Five impenetrable particles of unequal masses

Point particles of masses 3, 6, 2, 2 and 6 keep that order in a hard box of length 1. H = −Σ(1/mᵢ)∂ᵢ², and ψ vanishes at every contact, so this is a billiard in a 5-simplex. Bound its ground energy E, in units of π².

Bounds are rounded outwards (lower ones down, upper ones up). Percentages come from the printed bounds.

Equal masses m are free fermions with E = 55/m, and adding mass lowers E, so 55/6 ≤ E ≤ 55/2.

Let s₀, …, s₅ be the gaps. Their product φ is positive, and its local energy Hφ/φ, whose minimum is a lower bound (Barta), is 2/(3s₀s₁) + 1/(3s₁s₂) + 1/(s₂s₃) + 1/(s₃s₄) + 1/(3s₄s₅). Apply AM–GM with the weights (8, 3, 7, 6, 5)/29. The resulting monomial is least at s = (8, 11, 10, 13, 11, 5)/58, so π²E ≥ 8×29³/(5⁵·8⁸·10¹⁰·11²²·12⁶·13¹³·14⁷·18³·24⁸·30⁵)^(1/29), or E ≥ 10.63.

Dropping the kinetic energy of every (k + 1)-th particle turns it into a wall that may stand anywhere. A block between walls costs e/length², and by Hölder the blocks together cost at least (Σ∛e)³. Unequal blocks are triangles and tetrahedra, certified by finite elements. Their e and all cube roots are rounded down.

k | frozen particles | blocks' masses and e | cost
1 | 1, 3, 5 | (6) 1/6; (2) 1/2 | (0.550 + 0.793)³ ≥ 2.422
1 | 2, 4 | (3) 1/3; (2) 1/2; (6) 1/6 | (0.693 + 0.793 + 0.550)³ ≥ 8.439
2 | 1, 4 | (6, 2) 1.555; (6) 1/6 | (1.158 + 0.550)³ ≥ 4.982
2 | 2, 5 | (3) 1/3; (2, 2) 5/2 | (0.693 + 1.357)³ ≥ 8.615
2 | 3 | (3, 6) 1.214; (2, 6) 1.555 | (1.066 + 1.158)³ ≥ 11.00
3 | 1, 5 | (6, 2, 2) 5.063 | (1.717)³ ≥ 5.061
3 | 2 | (3) 1/3; (2, 2, 6) 5.063 | (0.693 + 1.717)³ ≥ 13.99
3 | 3 | (3, 6) 1.214; (2, 6) 1.555 | (1.066 + 1.158)³ ≥ 11.00
3 | 4 | (3, 6, 2) 4.622; (6) 1/6 | (1.665 + 0.550)³ ≥ 10.86

Each particle moves in k of its k + 1 rows, so E ≥ 2.422 + 8.439 ≥ 10.86, E ≥ (4.982 + 8.615 + 11.00)/2 ≥ 12.29 and E ≥ (5.061 + 13.99 + 11.00 + 10.86)/3 ≥ 13.63. From above, try Πsᵃ, with a power a for each gap.

gap | adjacent Σ1/m | a | Σ(1/m)/(2a − 1) | mean s
s₀ | 1/3 | 5/4 | 2/9 | 3.5/23 = 0.152
s₁ | 1/3 + 1/6 = 1/2 | 3/2 | 1/4 | 4/23 = 0.174
s₂ | 1/6 + 1/2 = 2/3 | 3/2 | 1/3 | 4/23 = 0.174
s₃ | 1/2 + 1/2 = 1 | 7/4 | 2/5 | 4.5/23 = 0.196
s₄ | 1/2 + 1/6 = 2/3 | 3/2 | 1/3 | 4/23 = 0.174
s₅ | 1/6 | 1 | 1/6 | 3/23 = 0.130

With Σ(2a + 1) = 23 and the fourth column's sum, Dirichlet's integral gives π²E ≤ 22×21×(307/180)/4. A polynomial factor improves on it:

degree | terms | E ≤ | excess over 13.99 | time
0 | 1 | 19.96 | 43% | 5 ms
1 | 6 | 19.65 | 40% | 5 ms
2 | 21 | 18.37 | 31% | 6 ms
3 | 56 | 17.92 | 28% | 8 ms

So 13.99 ≤ E ≤ 17.92, where the lower bound is the cost of freezing particle 2, since each row is a bound by itself. The last trial state has the mean gaps (0.142, 0.164, 0.183, 0.210, 0.183, 0.118).